Density-matrix conditions for a hexagonal bipyramid in the Hubbard model

The eight sites have one orbital each, and the 18 bonds are 1–2–…–7, 1–6, 1–7, 1–8, 2–7, 2–8, 3–7, 3–8, 4–7, 4–8, 5–7, 5–8 and 6–8. The Hamiltonian is H = −Σ tᵢⱼhᵢⱼ + U Σ nᵢ↑nᵢ↓, where hᵢⱼ = Σσ (c†ᵢσ cⱼσ + h.c.) hops along a bond. The hopping tᵢⱼ is −2 on 1–2, 1–6, 2–3, 3–4, 4–5 and 5–6, and −1 on the other bonds, with U = 4.

We bound E₀, the lowest energy of this finite lattice model with four electrons and any spin, by minimizing ⟨H⟩ under conditions that every two-electron density matrix obeys. The dual solutions are verified in interval arithmetic.

Bounds are rounded outwards (lower ones down, upper ones up, after a tiny safety margin that can shift even round values). Gaps, gains and their percentages come from the printed numbers, and those marked ≤ are rounded up.

The one-electron levels are −4, −2 (three times), 0, 2 (twice) and 6, so four free electrons leave an open shell, with two in the three orbitals at −2. The best determinant found, with Sᶻ = 1, gives E₀ ≤ −10.557 and a Lanczos vector of spin 1 over 784 determinants gives E₀ ≤ −10.917, a correlation energy of 0.360.

Averaged over spin rotations and the 24 permutations of the sites that preserve H, the one- and two-electron density matrices have 106 distinct entries, which fix ⟨H⟩ and are tied by ⟨Σnᵢ⟩ = 4 and ⟨c†c(Σnᵢ − 4)⟩ = 0. Condition D asks for ⟨A†A⟩ ≥ 0 for every combination A of products cc, which gives blocks of 36 singlet and 28 triplet pairs. Alone, it lets all 6 electron pairs take the ground state of two electrons with the one-body terms divided by 3. That energy is at least −2.4232 for a singlet and −2.0001 for a triplet, so E₀ ≥ 6×(−2.4232) = −14.5392. This puts 3.59 electrons in one orbital.

Q does the same for c†c†, and G for c†c less a constant, with 64 charge and 64 spin operators. T1 and T2 ask for ⟨A†A + AA†⟩ ≥ 0 with A made of ccc or of c†cc, in which three-electron terms cancel; T2 has 512 spin-½ and 224 spin-3/2 operators. Symmetry splits the blocks further.

conditions | largest block | seconds | E₀ ≥ | gap/correlation energy
DQ | 12 | 0.07 | −11.365 | 124%
DG | 16 | 0.1 | −11.132 | 60%
DQG | 16 | 0.1 | −11.104 | 52%
DQG + T1 | 33 | 0.3 | −11.052 | 38%
DQG + T2 terms within a bond | 24 | 0.2 | −11.104 | 52%
DQG + T2 terms on any two sites | 42 | 0.3 | −11.104 | 52%
DQG + T1 + T2 | 102 | 2.2 | −10.968 | 14%

The optima found violate the missing conditions by these lowest eigenvalues, for A with a unit vector of coefficients over distinct products of spin orbitals.

optimum | Q (singlet, triplet) | G (charge, spin) | T1 (spin ½, 3/2) | T2 (spin ½, 3/2)
D | −0.89, −0.89 | −0.53, −3.6 | −0.98, −0.98 | −3.6, −3.6
DQ | imposed | −0.034, −0.099 | −0.032, −0.026 | −0.11, −0.12
DG | −0.036, ≥ 0 | imposed | −0.042, −0.024 | −0.071, −0.0080
DQG | imposed | imposed | −0.037, −0.0091 | −0.028, −0.0079
DQG + T1 | imposed | imposed | imposed | −0.020, −0.0086

A most violated T2 operator at the DQG optimum has 3%, 47% and 50% of its weight on one, two and three sites. Of the 0.136 that T1 and T2 gain together, T1 alone brings 38% and T2 within bonds 0%. Taking one block out of DQG lowers its unrounded bound by 0.960 for D's singlets, 0.168 for G's spin block, 0.045 for D's triplets, 0.028 for Q's singlets and 0.020 for G's charge block, and by under 0.001 for Q's triplets. Some of the uncertified optimal moments compare with the symmetry-averaged trial state's as follows.

moment | DQ | DQG | all five | trial state
⟨n₁⟩ | 0.531 | 0.538 | 0.539 | 0.539
⟨n₇⟩ | 0.408 | 0.385 | 0.382 | 0.384
⟨n₁↑n₁↓⟩ | 0.010 | 0.020 | 0.027 | 0.031
⟨n₇↑n₇↓⟩ | 0.001 | 0.001 | 0.0002 | 0.00006
⟨h₁₂⟩ | −0.707 | −0.719 | −0.727 | −0.730
⟨h₁₇⟩ | −0.262 | −0.246 | −0.242 | −0.241
⟨S₁·S₂⟩ | −0.061 | −0.061 | −0.052 | −0.049
⟨S₁·S₇⟩ | 0.009 | 0.0002 | 0.012 | 0.016
natural occupation 1 | 1.948 | 1.900 | 1.908 | 1.917
natural occupation 2 | 1.059 | 1.006 | 0.994 | 0.996
natural occupation 3 | 0.460 | 0.521 | 0.527 | 0.524
natural occupation 4 | 0.460 | 0.521 | 0.527 | 0.524

As the electron number N varies, the first three rungs give these lower bounds.

N | best determinant | trial spin | E₀ ≤ | DQ | DG | DQG | last gap/correlation energy
2 | −7.33333 | 0 | −7.56731 | −7.56732 | −7.56732 | −7.56732 | ≤0.01%
3 | −9.176 | 1/2 | −9.456 | −9.661 | −9.501 | −9.487 | 11%
4 | −10.557 | 1 | −10.917 | −11.365 | −11.132 | −11.104 | 52%
5 | −11.843 | 3/2 | −12.251 | −13.032 | −12.627 | −12.553 | 74%
6 | −12.358 | 1 | −13.131 | −14.383 | −13.612 | −13.541 | 53%